An acceptor in a cubic valence band without spin–orbit coupling under uniaxial strain

The Luttinger parameters are γ₁ = 1, γ₂ = 0.05 and γ₃ = 0.2. With spin-1 matrices J, in effective atomic units, H = 0.6p² − 0.15Σ_a p_a²J_a² − 0.6Σ_(a<b) p_ap_b(J_aJ_b + J_bJ_a) + 0.25J_z² − 1/r. Enclose E, the lowest level with F_z = L_z + J_z ≡ 1 mod 4 and even parity, in the 3D continuum.

Bounds, including intermediate ones, are rounded outwards (lower ones down, upper ones up); even an exact value may get a small safety margin. Gaps and percentages come from the printed numbers.

The bands' inverse masses are 0.9 and 1.2 along [001], and 0.6 and 1.8 along [111]. At p = 0 the states J_z = 1, 0, −1 have energies 0.25, 0 and 0.25, so the lowest edge is E₀ = 0. The kinetic energy is ½p·Gp for a 9×9 matrix G, whose symmetric choice has eigenvalues 0.3 (×3), 0.6 (×2), 1.5 (×3) and 2.4. The momenta commute, so 0.15iε_abc J_c can be added to G_ab for free, which makes them 0.45 (×5), 1.35 (×3) and 2.7.

The kinetic energy is at least 0.2245p², and the sector's lowest Coulomb level has n = 1, so E ≥ −1/(2·0.449·1²) ≥ −1.1136. From above, the trial function e^(−λr) with nℓ, m, spin = 1s, 0, 1 has ⟨H⟩ = 0.5λ² − λ + 0.25, and λ = 1 gives E ≤ −0.25.

To prove E ≥ ε, show that H − ε has no negative eigenvalue. For a share t of the kinetic energy, write H − ε = [t(p² + λ²)/2 − 1/r] + W. The bracket is diagonal in the Sturmians, which are Coulomb functions with the common exponent λ and ⟨1/r⟩ = 1. Its entries are tλn − 1, with n = radial nodes + ℓ + 1, so only the first few are negative. W is a sum of squares ‖Xψ‖². Projecting each Xψ on a few Sturmians can only lower it, and leaves a finite matrix (Bazley–Fox).

Take t = 0.44, λ = 1.8 and ε = −0.7129, so that W = ½p·(G − 0.44)p + diag(0.2501, 0.0001, 0.2501). Drop the last term, which is positive. Let c₁ to c₇ be ψ's coefficients on (nℓ, m, spin) = (1s, 0, 1), (2s, 0, 1), (3s, 0, 1), (3d, 2, −1), (3d, 1, 0), (3d, 0, 1), (3d, −2, −1). The bracket is nonnegative on all others, and on these it gives
  −0.208c₁² + 0.584c₂² + 1.376c₃² + 1.376c₄² + 1.376c₅² + 1.376c₆² + 1.376c₇².
Projected on n ≤ 2, the term in p·(G − t)p adds
  0.3780(c₁ − (√3/3)c₃ + (25/28)c₄ − (5√2/7)c₅ + (5√6/84)c₆ − (15/28)c₇)²
  + 0.3827(c₄ − 0.3564c₅ + 0.5915c₆ + 0.4725c₇)²
  + 0.1147(c₅ + 1.529c₆ − 1.222c₇)²
  + 0.04908(c₆ − 0.5822c₇)²
  + 0.03225(c₇)².
The sum has the diagonal 0.170, 0.584, 1.50, 2.06, 1.93, 1.84, 1.79. Eliminating c₇ down to c₁ gives the pivots 1.79, 1.82, 1.92, 1.90, 1.46, 0.584, 0.027. With no negative pivots, E ≥ −0.7129.

Now every square is projected on n ≤ N + 1 and ℓ ≤ max ℓ + 1. The upper bound is Rayleigh–Ritz's on n ≤ N, with its own λ, and both are checked in interval arithmetic.
N | max ℓ | functions | λ | t | lower | upper | gap/binding | seconds, given λ
1 | 0 | 1 | 1.5 | 0.44 | −0.54 | −0.25 | 0.82 | 0.1
2 | 1 | 2 | 1.4 | 0.44 | −0.46 | −0.25 | 0.59 | 0.1
3 | 2 | 7 | 1.4 | 0.41 | −0.405 | −0.340 | 0.18 | 0.09
5 | 4 | 24 | 1.4 | 0.38 | −0.374 | −0.3527 | 0.060 | 0.09
7 | 5 | 48 | 1.4 | 0.37 | −0.3633 | −0.3542 | 0.026 | 0.1
10 | 6 | 124 | 2.5 | 0.11 | −0.3583 | −0.35507 | 0.0091 | 0.1
14 | 7 | 212 | 3 | 0.079 | −0.35623 | −0.35519 | 0.0029 | 0.3
20 | 8 | 500 | 4 | 0.044 | −0.35555 | −0.35525 | 8.4e-4 | 0.9
24 | 9 | 640 | 5 | 0.028 | −0.35542 | −0.35526 | 4.5e-4 | 2
The binding energy obeys 0.35526 ≤ −E ≤ 0.35542, and relative gaps use its lower end. The earlier lower bounds fall short of the best upper one by 213% (G's least eigenvalue) and 101% (the worked projection).

Keeping only the lowest angular momenta, at N = 14 and the same λ, with t searched afresh:
max ℓ | its weight in ψ at N = 24 (uncertified) | lower | upper
0 | 0.9025 | −0.52 | −0.24
2 | 0.0928 | −0.368 | −0.3470
4 | 0.0044 | −0.3568 | −0.35466

The best Ritz function's moments (uncertified), with the first trial's in brackets, are ⟨1/r⟩ ≈ 1.18 (1.00), ⟨r⟩ ≈ 1.33 (1.50), ⟨p²⟩ ≈ 1.66 (1.00), ⟨J_z⟩ ≈ 0.873 (1.00) and ⟨J_z²⟩ ≈ 0.936 (1.00).

Other levels, bounded the same way:
sector | level | lower | upper | level − E ≥ | ≤
F_z ≡ 0 mod 4, even | 1 | −0.57986 | −0.57970 | −0.22460 | −0.22428
F_z ≡ 1 mod 4, odd | 1 | −0.14615 | −0.14614 | 0.20911 | 0.20928
F_z ≡ 0 mod 4, odd | 1 | −0.13946 | −0.13945 | 0.21580 | 0.21597

Varying the coefficient of J_z²:
coefficient of J_z² | binding at least | at most
0 | 0.59368 | 0.59384
0.125 | 0.47356 | 0.47378
0.25 | 0.35526 | 0.35542
0.5 | 0.1336 | 0.1357
1 | 0.05629 | 0.05631